Raising a lower bound a few operators at a time: one N–O σ bond and one O–H σ bond of the molecule N=NO, with one electron added

The molecule H₂N₂O (SMILES N=NO, with its heavy atoms numbered from the left). Bond lengths in Å: N2–O 1.40; O–H5 0.97. We keep 4 electrons in 4 atom-centred combinations of RHF/6-31G* orbitals, and freeze the other 20. They are 1 = sp(O→H5), 2 = s(H5), 3 = sp(N2→O), 4 = sp(O→N2).

Let a_p and b_p remove an up and a down electron from orbital p, and E_pq = a_p†a_q + b_p†b_q. Then H = Σ h_pq E_pq + ½ Σ (pq|rs) (E_pq E_rs − δ_qr E_ps) is defined by these rounded integrals, with h_pq = h_qp and (pq|rs) = (qp|rs) = (rs|pq). Any others are set to zero. That can drop small repulsion integrals, apart from their mean field, which we add to h. With that and the rounding, this H is only a model of the active space. Energies are in millihartree.
h11 = −2871, h22 = −1722, h33 = −1866, h44 = −2668, h12 = −476, h13 = −115, h14 = −235, h23 = −40, h24 = −65, h34 = −489
(11|11) = 1073, (11|22) = 553, (11|33) = 409, (11|44) = 818, (22|22) = 784, (22|33) = 286, (22|44) = 419, (33|33) = 897, (33|44) = 525, (44|44) = 971
(12|12) = 19, (13|13) = 3, (14|14) = 78, (24|24) = 7, (34|34) = 17
(11|12) = 2, (11|13) = 17, (11|14) = 23, (11|23) = −6, (11|24) = 15, (11|34) = −6, (22|12) = 43, (22|13) = 10, (22|14) = 9, (22|23) = −9, (22|24) = −10, (22|34) = 3, (33|13) = −11, (33|14) = 33, (33|23) = −15, (33|24) = 18, (33|34) = 24, (44|12) = −22, (44|13) = 10, (44|14) = 41, (44|23) = −6, (44|24) = 31, (44|34) = 20
(12|14) = 5, (12|24) = −4, (12|34) = 2, (13|14) = −4, (14|24) = −2, (14|34) = 10

Here we add one electron, and keep the same orbitals and geometry.

E₀ is the lowest energy of this finite-basis H for 5 electrons with total spin 1/2. ⟨H⟩ is linear in the moments γ_pq = ⟨E_pq⟩ and Γ(pq|rs) = ⟨E_pq E_rs⟩ − δ_qr γ_ps, the spin-free one- and two-electron reduced density matrices (RDMs). As H is real, we can take the state to be real, with γ_pq = γ_qp and Γ(pq|rs) = Γ(rs|pq) = Γ(qp|sr). Minimizing ⟨H⟩ over all values of the moments that meet a chosen set of necessary conditions is a semidefinite program, and gives a lower bound (the variational 2-RDM method, or bootstrap).

Our operators are the excitations E_pq, the triplet excitations M_pq = √6 b_p†a_q, the singlet pairs S_pq = b_q a_p + b_p a_q, the triplet pairs T_pq = √6 a_q a_p, the hole pairs S† and T†, and c_p = √2 a_p and c†. The square roots only clear fractions. Averaging a state over all directions of its spin leaves γ and Γ unchanged, so we always do so, for trial states too. Then γ and Γ determine the averages of our operators' products. Normal ordering gives
⟨E_pq†E_rs⟩ = δ_pr γ_qs + Γ(qp|rs)
⟨M_pq†M_rs⟩ = 3δ_pr γ_qs − Γ(qp|rs) − 2Γ(qs|rp)
⟨S_pq†S_rs⟩ = Γ(pr|qs) + Γ(ps|qr)
⟨T_pq†T_rs⟩ = Γ(pr|qs) − Γ(ps|qr)
For holes, add 2δ_pq w_rs + 2δ_rs w_pq − δ_ps w_rq − δ_rq w_ps to each Γ(pq|rs), where w = δ − γ.

The N-representability conditions that we impose are:
- Sum rules, two for the number of electrons and one for the total spin: Σ γ_pp = 5, Σ_r Γ(pq|rr) = 4γ_pq and Σ Γ(pq|qp) = −4.
- Box bounds: 0 ≤ γ_pp ≤ 2, 0 ≤ Γ(pp|qq) ≤ 4, and any other γ is within ±1 and Γ within ±2.
- ⟨A†A⟩ ≥ 0 for each single operator A above.
- The square O†O has ⟨O†O⟩ ≥ 0 for every real combination O of the operators in a chosen basis, so that their moment matrix ⟨A†B⟩ is positive semidefinite. It has a block for each type of operator, and the constant 1 counts as type E. Complete blocks give the P (S, T), Q (S†, T†) and G (E, M) conditions.

This H is small enough to diagonalize, so we do that first. To make a trial state, we take the main kets of the exact lowest state, and optimize and round their amplitudes. This trial state, which we don't normalize, gives an upper bound. In its kets, pq creates the singlet pair a_p†b_q† + a_q†b_p†, pp creates a_p†b_p†, and a lone p creates a_p†.
ψ = 50|11 44 3⟩ + 49|12 44 3⟩ − 42|11 33 4⟩ − 38|12 33 4⟩ + 33|22 44 3⟩ + 29|11 34 2⟩ + 28|11 33 2⟩ + 23|11 44 2⟩ − 21|22 33 4⟩ − 20|22 34 1⟩ − 17|22 44 1⟩ − 16|22 33 1⟩ − 7|11 24 3⟩ − 4|33 44 1⟩ − 4|33 44 2⟩ + 3|14 22 3⟩ − 3|14 33 2⟩
Its energy is U ≈ −7357.012, and its correlation energy, counted from the determinant of its most occupied natural orbitals, is 29. The orbitals hold 1.34, 0.93, 1.28 and 1.45 electrons. By the gap we mean U minus the lower bound, and by a gain or loss a rise or fall of the lower bound. We also solve with complete blocks beforehand, and use that bound and E₀ to judge our progress and decide when to stop.

We start with the operators that act only within orbitals {1, 2} or {3, 4}:
Complete blocks: c, c†
Block E: 1, E11, E12, E21, E22, E33, E34, E43, E44
Block M: M11, M12, M21, M22, M33, M34, M43, M44
Block S: all but S13, S14, S23 and S24
Block S†: all but S13†, S14†, S23† and S24†
Block T: T12, T34
Block T†: T12†, T34†
The bound is then −8043.

At each step we look for single operators or small groups that would rule out the current minimizer, and shortlist them, mainly by cheap estimates that use ψ. We try each candidate by solving again, and keep the one that raises the bound most per operator. Those that we show or work through are picked afterwards: the winner, and a sample that favours large gains and violations. Choices are made before rounding, and ties or very near ties are broken arbitrarily. Gains, losses and computed bounds follow from the rounded gaps, so a very small gain or loss shows as zero. Moments, matrix entries, weights and other diagnostics are each rounded from unrounded values, so they can disagree in the last digits, or show as zero when small. Numbers are computed in floating point unless they are called proved. Proved bounds are rounded outwards, and the windows between them come from the printed numbers, as do percentages. By the minimizer we mean the optimal moments, taken near their analytic centre if they aren't unique.

The dual solution is a certificate: it writes ⟨H⟩ as the bound plus nonnegative terms, such as weighted squares. A term's slack is its value in ψ, so the slacks add up to the gap and show where the bound, or ψ, falls short. In a tight certificate, an operator's square can therefore have a large weight only if the operator nearly annihilates ψ. A certificate's split into squares isn't unique, so squares that we quote in different places can come from different splits.

Step 1. The gap is 686. We try 35 candidates.
Slack in each block or other part of the certificate, leaving out any that rounds to zero: box bounds 652, single operators 6, E 5, M 6, S 2, S† 2, T† 1, c 4, c† 8.
Terms with most slack, taking at most one from each block: 50(2 − Γ(22|24)) has 106; 42(2 − Γ(13|33)) has 85.
The off-diagonal moments that lower the minimizer's energy most, relative to ψ, are Γ(14|44) = −2 (0.15 in ψ; coefficient 82 in ⟨H⟩, counting every term with this moment), Γ(24|44) = −2 (−0.20 in ψ; coefficient 62 in ⟨H⟩) and Γ(14|33) = −1.15 (0.26 in ψ; coefficient 66 in ⟨H⟩).
As a check, we then solve for each operator not yet in block E, with these gains: E13 → 97; E14 → 279; E23 → 34; E24 → 163; E31 → 94; E32 → 39; E41 → 268; E42 → 211.
And for each not yet in block M: M13 → 105; M14 → 136; M23 → 37; M24 → 207; M31 → 118; M32 → 36; M41 → 155; M42 → 241.
And for each not yet in block S: S13 → 127; S14 → 93; S23 → 43; S24 → 186.
And for each not yet in block S†: S13† → 149; S14† → 100; S23† → 38; S24† → 215.
And for each not yet in block T: T13 → 0; T14 → 2; T23 → 0; T24 → 0.
And for each not yet in block T†: T13† → 0; T14† → 27; T23† → 0; T24† → 5.
The best of these is also the best of our candidates. We keep E14, which moves an electron from sp(O→N2) to sp(O→H5).

Step 2. The gap is 407. We try 32 candidates, and show 9.
(a) The minimizer has Γ(12|24) = 2 (−0.42 in ψ; coefficient −8 in ⟨H⟩) and Γ(24|33) = −2 (−0.41 in ψ; coefficient 36 in ⟨H⟩). For A = E24, B = E21 and C = E33,
⟨A†A⟩ = γ44 + Γ(24|42) = 0.75
⟨A†B⟩ = γ14 + Γ(12|24) = 2.21, ⟨B†B⟩ = γ11 + Γ(12|21) = 1.41
⟨A†C⟩ = Γ(24|33) = −2, ⟨B†C⟩ = Γ(12|33) = 1.00, ⟨C†C⟩ = γ33 + Γ(33|33) = 1.81
So O = A − 0.8B + 0.7C has ⟨O†O⟩ = −4.9, against 1.3 in ψ.
Adding E24 would constrain Γ(22|24), Γ(24|44), Γ(12|24), Γ(12|42) and Γ(24|33), whose box-bound terms have slack 106 + 58 + 19 + 17 + 10 = 210. It gains 182.
(b) The minimizer has Γ(22|24) = 2 (−0.11 in ψ; coefficient −20 in ⟨H⟩), Γ(24|44) = −2 (−0.20 in ψ; coefficient 62 in ⟨H⟩), γ22 = 1.00, γ24 = −0.45, γ44 = 1.43, Γ(22|22) = 0.37, Γ(22|44) = 1.41, Γ(24|42) = −0.68 and Γ(44|44) = 0.97. For O = E42 − 0.7 E22 + 0.7 E44,
⟨O†O⟩ = [γ22 + Γ(24|42)] + 0.49[γ22 + Γ(22|22)] + 0.49[γ44 + Γ(44|44)] − 1.4Γ(22|24) + 1.4[γ24 + Γ(24|44)] − 0.98Γ(22|44) = 0.32 + 0.67 + 1.18 − 2.80 − 3.43 − 1.38 = −5.44, against 0.34 in ψ.
Adding E42 would constrain Γ(22|24), Γ(24|44), Γ(12|24), Γ(12|42) and Γ(24|33), whose box-bound terms have slack 106 + 58 + 19 + 17 + 10 = 210. It gains 211.
(c) The minimizer has Γ(12|42) = 2 (−0.11 in ψ; coefficient −8 in ⟨H⟩), γ11 = 1.33, Γ(11|22) = 1.07 and Γ(12|21) = 0.08. For O = M42 + 0.9 M21,
⟨O†O⟩ = [3γ22 − 2Γ(22|44) − Γ(24|42)] + 0.81[3γ11 − 2Γ(11|22) − Γ(12|21)] − 5.4Γ(12|42) = 0.86 + 1.43 − 10.80 = −8.51, against 3.0 in ψ.
Adding M42 would constrain Γ(22|24), Γ(24|44), Γ(12|24), Γ(12|42) and Γ(24|33), whose box-bound terms have slack 106 + 58 + 19 + 17 + 10 = 210. It gains 178.
Gains from other candidates: M14 → 21; M23 → 37; M24 → 187; M31 → 88; S24 → 151; S24† → 180.
We keep E42, which moves an electron from s(H5) to sp(O→N2).

In tables, O combines the new operators, and perhaps some already in the basis, so that its square has a negative average at the minimizer.

Step 3. The gap is 195.8. We try 32 candidates, and show 9.
Slack by part: box bounds 158, single operators 1, E 19, M 7, S 2, S† 4, T† 1, c 1, c† 3.
Off the diagonal, the energy is lowered most by Γ(11|13) = −2 (−0.09 in ψ; coefficient 34 in ⟨H⟩), Γ(23|33) = 2 (0.11 in ψ; coefficient −30 in ⟨H⟩) and Γ(13|33) = 2 (−0.03 in ψ; coefficient −22 in ⟨H⟩).
The minimizer has Γ(11|13) = −2 (−0.09 in ψ; coefficient 34 in ⟨H⟩), γ11 = 1.31, γ13 = −0.04, γ33 = 1.27, Γ(11|11) = 0.78, Γ(11|33) = 1.68 and Γ(13|31) = −0.83. For O = M11 − M13,
⟨O†O⟩ = [3γ11 − 3Γ(11|11)] + [3γ33 − 2Γ(11|33) − Γ(13|31)] − 2[3γ13 − 3Γ(11|13)] = 1.59 + 1.28 − 11.76 = −8.89, against 3.0 in ψ.
Adding M13 would constrain Γ(13|33) and Γ(11|13), whose box-bound terms have slack 85 + 27 = 112. It gains 89.1.
Other candidates:
add | O | ⟨O†O⟩ | in ψ | gain
E13 | E13 + 0.7 E11 − 0.7 E33 | −4.9 | 0.52 | 98.3
E31 | E31 + 0.7 E11 − 0.7 E33 | −4.8 | 0.93 | 98.8
M13, M23, M32 | M33 + 0.7 M13 + 0.6 M23 + 0.5 M32 | −18 | 2.3 | 151.2
M24 | M34 − 0.9 M24 | −2.8 | 4.1 | 10.9
M31 | M11 − M31 | −9.0 | 2.4 | 88.5
S13 | S13 − S33 | −5.9 | 2.3 | 88.1
S23 | S22 − S23 | −6.8 | 0.82 | 40.2
S13† | S13† − S33† | −7.7 | 0.03 | 107.7
We keep S13†, which puts a singlet pair into sp(O→H5) and sp(N2→O). To see why S33† and S13† go together, note that S33†|11 44 2⟩ = 2 S13†|12 44 3⟩. These kets have amplitudes 23 and 49 in ψ, so they cancel in S33† − 0.94 S13†. Its square averages to 0.028 in ψ, against 0.18 for S33† alone. The new certificate has S13† in the square of S33† − 0.74 S13† − 0.33 S11† − 0.16 S44†, with weight 14, and its cross terms with S13† supply 14 of the coefficient 34 of Γ(11|13) in ⟨H⟩.

Step 4. The gap is 88.1. We try 27 candidates, and show 8.
Slack by part: box bounds 46, single operators 2, E 19, M 7, S 2, S† 5, T† 1, c 1, c† 5.
Terms with most slack: 18(2 − Γ(23|33)) has 34; 6.0(2 − Γ(22|23)) has 11; the square of E22 − 0.52 E42 + 0.49 E12 − 0.45 E11 + … with weight 95 has 11.
(a) The minimizer has Γ(23|33) = 2 (0.11 in ψ; coefficient −30 in ⟨H⟩) and Γ(23|44) = −1.72 (0.34 in ψ; coefficient −12 in ⟨H⟩). For A = E32, B = E33 and C = E44,
⟨A†A⟩ = γ22 + Γ(23|32) = 0.36
⟨A†B⟩ = γ23 + Γ(23|33) = 2.27, ⟨B†B⟩ = γ33 + Γ(33|33) = 1.86
⟨A†C⟩ = Γ(23|44) = −1.72, ⟨B†C⟩ = Γ(33|44) = 1.64, ⟨C†C⟩ = γ44 + Γ(44|44) = 2.51
So O = A − 0.8B + 0.6C has ⟨O†O⟩ = −4.8, against 0.78 in ψ.
Adding E32 would constrain Γ(23|33) and Γ(22|23), whose box-bound terms have slack 34 + 11 = 45. It gains 45.0.
(b) The minimizer has Γ(12|31) = 1.63 (−0.26 in ψ; coefficient 0 in ⟨H⟩), Γ(11|23) = −1.20 (0.32 in ψ; coefficient −12 in ⟨H⟩), Γ(11|22) = 0.98, Γ(11|33) = 1.66, Γ(12|21) = 0.17 and Γ(13|31) = −0.80. For O = T12 + 0.7 T13,
⟨O†O⟩ = [Γ(11|22) − Γ(12|21)] + 0.49[Γ(11|33) − Γ(13|31)] + 1.4[Γ(11|23) − Γ(12|31)] = 0.81 + 1.21 − 3.96 = −1.94, against 2.9 in ψ.
Adding T13 gains 2.1.
(c) The minimizer has Γ(22|23) = 2 (0.09 in ψ; coefficient −18 in ⟨H⟩) and Γ(23|44) = −1.72 (0.34 in ψ; coefficient −12 in ⟨H⟩). For A = E23, B = E22 and C = E44,
⟨A†A⟩ = γ33 + Γ(23|32) = 0.66
⟨A†B⟩ = γ23 + Γ(22|23) = 2.27, ⟨B†B⟩ = γ22 + Γ(22|22) = 1.30
⟨A†C⟩ = Γ(23|44) = −1.72, ⟨B†C⟩ = Γ(22|44) = 1.40, ⟨C†C⟩ = γ44 + Γ(44|44) = 2.51
So O = A − 0.9B + 0.6C has ⟨O†O⟩ = −5.0, against 1.0 in ψ.
Adding E23 would constrain Γ(23|33) and Γ(22|23), whose box-bound terms have slack 34 + 11 = 45. It gains 37.8.
Gains from other candidates: M23 → 35.6; M32 → 37.2; S23 → 40.5; S14† → 4.2; S23† → 41.2.
We keep E32, which moves an electron from s(H5) to sp(N2→O). The operator E32 + 1.1 E42 puts an electron into the bonding combination of sp(N2→O) and sp(O→N2), φ3 + 1.1φ4 (where φ_p is orbital p), which already holds 1.98 electrons. So its square averages to only 0.051 in ψ, against 0.33 for E32 alone. The new certificate has E32 in the square of E42 + 0.95 E32 + 0.53 E11 − 1.62 + …, with weight 18, and its cross terms with E32 supply −55 of the coefficient −80 of γ23 in ⟨H⟩.

If a square averages to −v at the minimizer, forcing it up to zero should raise the bound by about kv²/2, where k is its stiffness. A new operator often gains more than that, since it allows other squares too. One extra solve gives the stiffness of every square: 1/k = gᵀ(∇²Φ)⁻¹g, where g is the gradient of that average with respect to the independent moments, and Φ = −μ Σ log det is the interior-point solver's barrier, summed over the blocks and scalar inequalities, at the central path's point with μ = gap/200. These estimates can be a poor guide, so we leave them out at steps where box bounds account for much of the gap.

Step 5. The gap is 43.1. We try 29 candidates, and show 9.
Terms with most slack: the square of E22 + 0.38 E12 − 0.37 E42 − 0.33 + … with weight 115 has 11; the square of M43 + 0.99 M12 − 0.92 M21 − 0.82 M11 + … with weight 22 has 6.
(a) The minimizer has Γ(13|22) = −0.04 (−0.19 in ψ; coefficient 20 in ⟨H⟩) and Γ(12|23) = 0.36 (0.27 in ψ; coefficient 0 in ⟨H⟩). For A = S12, B = S22, C = S11 and D = S23,
⟨A†A⟩ = Γ(11|22) + Γ(12|21) = 1.146
⟨A†B⟩ = 2Γ(12|22) = 0.769, ⟨B†B⟩ = 2Γ(22|22) = 0.67
⟨A†C⟩ = 2Γ(11|12) = 1.092, ⟨B†C⟩ = 2Γ(12|12) = 0.494, ⟨C†C⟩ = 2Γ(11|11) = 1.61
⟨A†D⟩ = Γ(12|23) + Γ(13|22) = 0.327, ⟨B†D⟩ = 2Γ(22|23) = 0.106, ⟨C†D⟩ = 2Γ(12|13) = 0, ⟨D†D⟩ = Γ(22|33) + Γ(23|32) = 0.49
So O = A − 0.7B − 0.5C − 0.5D has ⟨O†O⟩ = −0.076, against 0.15 in ψ.
Adding S23 would give the enlarged matrix the lowest eigenvalue −0.14, whose eigenvector's square has stiffness 0.22, which suggests a gain of less than 0.1. It gains 0.4. The new minimizer satisfies this square mainly by moving Γ(13|22) from −0.04 to −0.57.
(b) The minimizer has Γ(12|24) = −0.62 (−0.42 in ψ; coefficient −8 in ⟨H⟩) and γ22 = 0.97 (0.93 in ψ). For A = T12† and B = T24†,
⟨A†A⟩ = 6 − 3γ11 − 3γ22 + Γ(11|22) − Γ(12|21) = 0
⟨A†B⟩ = 3γ14 + Γ(12|24) − Γ(14|22) = −0.46, ⟨B†B⟩ = 6 − 3γ22 − 3γ44 + Γ(22|44) − Γ(24|42) = 0.64
So O = A + 0.5B has ⟨O†O⟩ = −0.30, against 0.13 in ψ.
Adding T24† would give eigenvalue −0.24 and stiffness 210, so we expect 6.0. It gains 7.9.
Gains from other candidates: E23 → 7.7; M23 → 4.8; M23, M32 and M41 → 9.0; M32 → 0.8; M41 → 5.1; S24† → 5.7; T13 and T24 → 3.4.
We keep T24†, which puts a triplet pair into s(H5) and sp(O→N2).

Step 6. The gap is 35.2. We try 29 candidates, and show 7.
add | lowest eigenvector of the enlarged matrix | eigenvalue −v | eigenvector's square in ψ | k | kv²/2 | gain
E13 | 0.6 E13 − 0.5 E14 − 0.4 E12 + 0.4 E43 + … | −0.29 | 0.022 | 2.0 | 0.1 | 3.9
E23 | 0.5 E23 + 0.5 E14 + 0.4 E12 − 0.4 E43 + … | −0.29 | 0.031 | 120 | 5.0 | 6.6
S24 | 0.7 S34 − 0.5 S33 − 0.4 S44 − 0.3 S24 + … | −0.075 | 0.090 | 130 | 0.4 | 0.7
S23† | 0.7 S23† + 0.4 S22† − 0.4 S34† − 0.3 S33† + … | −0.34 | 0.059 | 0.18 | <0.1 | 2.1
S24† | 0.6 S24† + 0.5 S33† − 0.3 S13† − 0.3 S22† + … | −0.38 | 0.040 | 59 | 4.3 | 3.9
T13, T23 | 0.7 T23 − 0.5 T34 − 0.5 T13 − 0.07 T12 | −0.15 | 0.085 | 16 | 0.2 | 0.9
T13† | 0.6 T13† − 0.5 T24† + 0.5 T12† − 0.3 T34† | −0.20 | 0.008 | 120 | 2.4 | 1.6
We keep E23, which moves an electron from sp(N2→O) to s(H5).

Step 7. The gap is 28.55. We try 28 candidates, and show 13.
Slack by part: single operators 1.8, E 11.4, M 7.2, S 1.7, S† 1.9, T† 0.9, c 1.2, c† 2.5.
(a) The minimizer has γ22 = 0.98 (0.93 in ψ) and γ23 = 0.25 (0.22 in ψ; coefficient −80 in ⟨H⟩). For A = T12†, B = T13† and C = T24†,
⟨A†A⟩ = 6 − 3γ11 − 3γ22 + Γ(11|22) − Γ(12|21) = 0.00
⟨A†B⟩ = −3γ23 + Γ(11|23) − Γ(12|31) = −0.22, ⟨B†B⟩ = 6 − 3γ11 − 3γ33 + Γ(11|33) − Γ(13|31) = 0.69
⟨A†C⟩ = 3γ14 + Γ(12|24) − Γ(14|22) = −0.04, ⟨B†C⟩ = Γ(12|34) − Γ(14|32) = 0.67, ⟨C†C⟩ = 6 − 3γ22 − 3γ44 + Γ(22|44) − Γ(24|42) = 0.74
So O = A + 0.7B − 0.5C has ⟨O†O⟩ = −0.21, against 0.016 in ψ.
Adding T13† would give eigenvalue −0.13 and stiffness 180, so we expect 1.5. It gains 1.23.
(b) The minimizer has Γ(14|44) = 0.24 (0.15 in ψ; coefficient 82 in ⟨H⟩) and Γ(14|41) = −1.03 (−0.93 in ψ; coefficient 78 in ⟨H⟩). For A = E41, B = E42, C = E44 and D = E43,
⟨A†A⟩ = γ11 + Γ(14|41) = 0.32
⟨A†B⟩ = γ12 + Γ(14|42) = 0.17, ⟨B†B⟩ = γ22 + Γ(24|42) = 0.43
⟨A†C⟩ = γ14 + Γ(14|44) = 0.50, ⟨B†C⟩ = γ24 + Γ(24|44) = −0.60, ⟨C†C⟩ = γ44 + Γ(44|44) = 2.35
⟨A†D⟩ = γ13 + Γ(14|43) = 0.07, ⟨B†D⟩ = γ23 + Γ(24|43) = −0.12, ⟨C†D⟩ = γ34 + Γ(34|44) = 1.10, ⟨D†D⟩ = γ33 + Γ(34|43) = 0.80
So O = A − 0.9B − 0.7C + 0.6D has ⟨O†O⟩ = −0.36, against 0.093 in ψ.
Adding E41 would give eigenvalue −0.18 and stiffness 150, so we expect 2.4. It gains 6.10.
Gains from other candidates: E31 → 0.90; M41 → 0.01; S13 and S24 → 1.14; S14 → 0.00; S14 and S24 → 0.73; S23 and S24 → 0.97; S24 → 0.26; S14† → 5.35; S23† → 2.33; S24† → 2.07; T13 and T23 → 2.10.
We keep E41, which moves an electron from sp(O→H5) to sp(O→N2).

Step 8. The gap is 22.45. We try 26 candidates, and show 12.
Terms with most slack: the square of M11 + 0.85 M21 − 0.26 M44 − 0.19 M33 + … with weight 49 has 5; the square of E12 + 0.99 E22 − 0.93 E44 + 0.9 + … with weight 99 has 4.3.
(a) The minimizer has Γ(14|41) = −1.007 (−0.93 in ψ; coefficient 78 in ⟨H⟩), γ44 = 1.418 (1.448 in ψ), Γ(14|42) = −0.646 and Γ(24|42) = −0.51. For O = E14 + 0.7 E24,
⟨O†O⟩ = [γ44 + Γ(14|41)] + 0.49[γ44 + Γ(24|42)] + 1.4Γ(14|42) = 0.411 + 0.445 − 0.904 = −0.048, against 0.029 in ψ.
Adding E24 would give eigenvalue −0.13 and stiffness 110, so we expect 0.93. It gains 4.01.
(b) The minimizer has Γ(12|31) = −0.13 (−0.26 in ψ; coefficient 0 in ⟨H⟩) and Γ(11|24) = −0.54 (−0.48 in ψ; coefficient 30 in ⟨H⟩). For A = S12, B = S14, C = S11 and D = S13,
⟨A†A⟩ = Γ(11|22) + Γ(12|21) = 1.13
⟨A†B⟩ = Γ(11|24) + Γ(12|41) = −0.13, ⟨B†B⟩ = Γ(11|44) + Γ(14|41) = 0.79
⟨A†C⟩ = 2Γ(11|12) = 1.08, ⟨B†C⟩ = 2Γ(11|14) = 0.34, ⟨C†C⟩ = 2Γ(11|11) = 1.70
⟨A†D⟩ = Γ(11|23) + Γ(12|31) = 0.19, ⟨B†D⟩ = Γ(11|34) + Γ(13|41) = 0.52, ⟨C†D⟩ = 2Γ(11|13) = −0.22, ⟨D†D⟩ = Γ(11|33) + Γ(13|31) = 0.87
So O = A + B − 0.9C − 0.9D has ⟨O†O⟩ = −0.45, against 0.11 in ψ.
Adding S13 and S14 would give eigenvalue −0.19 and stiffness 3.1, so we expect 0.06. They gain 1.58, and separately they gain 0.75 and 0.45.
Gains from other candidates: M14 → 0.03; M14 and M24 → 1.51; M31 → 0.00; S13 → 0.75; S14 → 0.45; S14† → 6.11; S23† → 4.02; S24† → 3.10; T13† → 0.97; T23† → 0.07.
We keep S14†, which puts a singlet pair into sp(O→H5) and sp(O→N2). Note that S14†|12 33 4⟩ = 0.5 S44†|11 33 2⟩ and S14†|14 33 2⟩ = −S44†|11 33 2⟩. In ψ, |12 33 4⟩, |14 33 2⟩ and |11 33 2⟩ have amplitudes −38, −3 and 28, so they cancel in S14† + 0.57 S44†. Its square averages to 0.051 in ψ, against 0.13 for S14† alone. The new certificate has S14† in the square of S14† + 0.41 S44† + 0.28 S11† − 0.17 S12† + …, with weight 65, and its cross terms with S14† supply −179 of the coefficient −470 of γ14 in ⟨H⟩.

Step 9. The gap is 16.34. We try 26 candidates, and show 11.
Terms with most slack: the square of c4† + 0.91 c3† + 0.77 c1† + 0.45 c2† with weight 148 has 3.1; the square of E11 − 0.87 E12 + 0.7 E44 − 1.24 + … with weight 170 has 2.8; the square of M11 + 0.83 M21 + 0.14 M43 + 0.13 M22 + … with weight 28 has 2.5.
(a) The minimizer has Γ(22|24) = −0.18 (−0.11 in ψ; coefficient −20 in ⟨H⟩) and Γ(22|22) = 0.316 (0.330 in ψ). For A = S22, B = S12, C = S24 and D = S11,
⟨A†A⟩ = 2Γ(22|22) = 0.632
⟨A†B⟩ = 2Γ(12|22) = 0.769, ⟨B†B⟩ = Γ(11|22) + Γ(12|21) = 1.130
⟨A†C⟩ = 2Γ(22|24) = −0.358, ⟨B†C⟩ = Γ(12|24) + Γ(14|22) = −0.104, ⟨C†C⟩ = Γ(22|44) + Γ(24|42) = 0.79
⟨A†D⟩ = 2Γ(12|12) = 0.518, ⟨B†D⟩ = 2Γ(11|12) = 1.106, ⟨C†D⟩ = 2Γ(12|14) = 0.24, ⟨D†D⟩ = 2Γ(11|11) = 1.62
So O = A − 0.9B + 0.3C + 0.25D has ⟨O†O⟩ = −0.026, against 0.067 in ψ.
Adding S24 would give eigenvalue −0.029 and stiffness 590, so we expect 0.25. It gains 0.62.
(b) The minimizer has γ24 = −0.36 (−0.30 in ψ; coefficient −130 in ⟨H⟩) and Γ(24|44) = −0.182 (−0.201 in ψ; coefficient 62 in ⟨H⟩). For A = S44†, B = S24† and C = S11†,
⟨A†A⟩ = 4 − 4γ44 + 2Γ(44|44) = 0.17
⟨A†B⟩ = −2γ24 + 2Γ(24|44) = 0.36, ⟨B†B⟩ = 2 − γ22 − γ44 + Γ(22|44) + Γ(24|42) = 0.39
⟨A†C⟩ = 2Γ(14|14) = −0.04, ⟨B†C⟩ = 2Γ(12|14) = 0.24, ⟨C†C⟩ = 4 − 4γ11 + 2Γ(11|11) = 0.32
So O = A − 0.9B + 0.5C has ⟨O†O⟩ = −0.34, against 0.015 in ψ.
Adding S24† would give eigenvalue −0.21 and stiffness 46, so we expect 1.0. It gains 3.97.
Gains from other candidates: E13 → 2.12; E24 → 3.77; M31 → 0.59; M32 → 1.16; M42 → 1.67; S13 and S24 → 0.80; S14 → 0.26; S23† → 2.66; T13† → 1.73.
We keep S24†, which puts a singlet pair into s(H5) and sp(O→N2). The operator S24† + 1.3 S14† puts an electron into the bonding combination of s(H5) and sp(O→H5), φ2 + 1.3φ1, which already holds 1.98 electrons. So its square averages to only 0.018 in ψ, against 0.33 for S24† alone. The new certificate has S24† in the square of S14† + 0.5 S24† − 0.43 S12† − 0.19 S34† + …, with weight 56, and its cross terms with S24† supply −11 of the coefficient −12 of Γ(23|44) in ⟨H⟩.

Step 10. The gap is 12.37. We try 24 candidates, and show 10.
Off the diagonal, the energy is lowered most by γ13 = −0.097 (−0.125 in ψ; coefficient −230 in ⟨H⟩), γ34 = 0.611 (0.607 in ψ; coefficient −978 in ⟨H⟩) and Γ(14|33) = 0.245 (0.264 in ψ; coefficient 66 in ⟨H⟩).
add | eigenvector | −v | in ψ | k | kv²/2 | gain
E13 | 0.7 E13 + 0.3 E23 + 0.3 E44 − 0.3 E12 + … | −0.034 | 0.020 | 1.1 | <0.01 | 0.48
E24 | 0.5 E12 + 0.4 E24 + 0.4 E14 + 0.4 E22 + … | −0.026 | 0.0073 | 1100 | 0.37 | 1.06
M24 | 0.5 M44 + 0.5 M11 + 0.4 M34 − 0.1 M24 + … | −0.012 | 0.020 | 3900 | 0.28 | 0.19
M31 | 0.8 M12 + 0.5 M22 + 0.2 M11 + 0.2 M31 + … | −0.040 | 0.025 | 0.045 | <0.01 | 0.05
M31, M41 | 0.6 M12 + 0.5 M31 + 0.4 M41 + 0.4 M22 + … | −0.11 | 0.011 | 0.010 | <0.01 | 1.75
M32 | 0.7 M12 + 0.5 M22 + 0.3 M11 + 0.2 M32 + … | −0.030 | 0.019 | 1000 | 0.45 | 0.58
S13, S14, S24 | 0.5 S14 + 0.5 S12 − 0.4 S24 − 0.3 S11 + … | −0.037 | 0.0091 | 1700 | 1.2 | 1.69
S24 | 0.6 S34 + 0.5 S22 − 0.5 S33 + 0.1 S24 + … | −0.0079 | 0.013 | 5500 | 0.17 | 0.30
S23† | 0.6 S11† − 0.6 S23† + 0.3 S12† − 0.2 S13† + … | −0.082 | 0.0040 | 0.012 | <0.01 | 0.68
T14† | 0.6 T34† + 0.6 T14† − 0.5 T12† + 0.3 T24† | −0.053 | 0.0033 | 370 | 0.52 | 0.88
We keep E24, which moves an electron from sp(O→N2) to s(H5). The operator E24 + 1.3 E14 puts an electron into the bonding combination of s(H5) and sp(O→H5), φ2 + 1.3φ1, which already holds 1.98 electrons. So its square averages to only 0.044 in ψ, against 0.86 for E24 alone.

Steps 11 to 17, showing only what we keep:
step | gap | add | O | ⟨O†O⟩ | in ψ | gain
11 | 11.31 | T13†, T14†, T23† | T13† + 0.8 T12† + 0.7 T14† + 0.3 T23† | −0.12 | 0.006 | 4.58
12 | 6.73 | S23† | S11† − 0.9 S23† − 0.7 S24† − 0.5 S22† | −0.17 | 0.013 | 0.76
13 | 5.97 | E13 | E13 + 0.9 E43 − 0.74 E14 − 0.66 E44 + 0.36 E22 + 0.25 E11 | −0.0049 | 0.0077 | 0.34
14 | 5.63 | M42 | M12 + 0.9 M43 + 0.67 M33 + 0.61 M22 − 0.1 M42 | −0.0066 | 0.014 | 0.31
15 | 5.32 | S14 | S34 − 0.7 S33 − 0.43 S44 − 0.2 S11 + 0.2 S12 + 0.1 S14 | −0.0043 | 0.015 | 0.22
16 | 5.10 | M13 | M43 + 0.75 M33 + 0.1 M13 − 0.05 M42 | −0.0063 | 0.010 | 0.25
17 | 4.85 | M14, M32 | M43 + 0.74 M33 − 0.36 M42 − 0.26 M32 + 0.1 M13 − 0.03 M14 | −0.0040 | 0.010 | 0.58

With 20 operators added, the bound is −7361.28 and the gap is 4.27. We stop here, because little is left to gain in this way.

To judge what completing one block would gain, we can add up kv²/2 over the negative eigenvectors that it would have at the last minimizer:
block | lowest eigenvalue | Σ kv²/2 | gain
E | −0.0010 | 0.02 | 0.07
M | −0.0085 | 0.23 | 0.49
S | −0.0034 | 0.02 | 0.09
T | 0.033 | 0 | 0.00
Completing every block, which gives all of P, Q and G, would leave a gap of 3.61. Adding the T1 and T2 conditions as well, ⟨O†O + OO†⟩ ≥ 0 for every cubic O, would leave 0.341.

To see which of the first 16 choices still matter, we take each out of the final basis in turn:
operators | gain when added | loss if removed now
E14 | 279 | 0.34
E42 | 211 | 0.03
S13† | 107.7 | 0.34
E32 | 45.0 | 0.34
T24† | 7.9 | 0.22
E23 | 6.6 | 0.20
E41 | 6.10 | 1.50
S14† | 6.11 | 1.52
S24† | 3.97 | 0.52
E24 | 1.06 | 0.15
T13†, T14†, T23† | 4.58 | 1.34
S23† | 0.76 | 0.32
E13 | 0.34 | 0.14
M42 | 0.31 | 0.49
S14 | 0.22 | 0.35
M13 | 0.25 | 0.66

A cheaper search takes the candidate with the highest score per operator at each step, without trying the others. Let −v be the lowest eigenvalue that the candidate's block would have at the minimizer, and s the average in ψ of that eigenvector's square. To offset the factors √6, we divide the violations in blocks M, T and T† by 3 before comparing them. From the same start, each score picks up to 13 operators, and stops sooner if it finds no candidate that fits. These are its picks, and the gap after each:
By the violation v: S24† → 471; S13† → 317; S14† → 220.9; S23 → 177.7; E41 → 42.7; S23† → 34.4; E42 → 22.09; S24 → 19.75; E32 → 18.00; S13 → 16.98; S14 → 15.07; E31 → 13.37; T14† → 10.26.
By the relative violation v/(v + s): S13† → 537; S24† → 317; T14† → 284.8; T13† → 246.8; S23† → 212.8; T24† → 171.6; E14 → 52.9; T23† → 43.4; S14† → 11.21; E24 → 10.65; S14 → 8.37; S24 → 7.54; E13 → 6.58.
By their product v²/(v + s): S24† → 471; S13† → 317; S14† → 220.9; S23 → 177.7; E41 → 42.7; S23† → 34.4; E42 → 22.09; S24 → 19.75; E32 → 18.00; S14 → 16.86; S13 → 15.07; E31 → 13.37; T13† → 10.39.
The search above left 6.73 after 13 operators.

The sum-of-squares certificate for the conditions that we chose, rounded to rational numbers and verified in exact arithmetic, proves E₀ ≥ −7361.29. These are some of its main squares:
weight | operator | slack
280 | E44 + 0.71 E11 + 0.47 E34 − 2.55 + … | 0.69
211 | E22 + 0.74 E12 − 0.51 E21 − 0.62 + … | 0.73
177 | S33† + 0.76 S34† − 0.21 S24† − 0.17 S23† + … | 0.14
102 | S12† + 0.65 S11† + 0.6 S22† + 0.15 S13† + … | 0.07
94 | M43 + 0.72 M33 − 0.37 M42 − 0.25 M32 + … | 0.54
54 | S12 − 0.78 S22 − 0.43 S11 + 0.12 S34 + … | 0.52
Note that E22|22 44 3⟩ = E21|12 44 3⟩. These kets have amplitudes 33 and 49 in ψ, so they cancel in E22 − 0.67 E21. Its square averages to 0.31 in ψ, against 1.3 for E22 alone.

With the trial state, we have proved −7361.29 ≤ E₀ ≤ −7357.01, a window of 4.28, or 15% of ψ's correlation energy. Our earlier diagonalization gave E₀ ≈ −7357.30, so the lower bound is off by 3.99 and the upper by 0.29.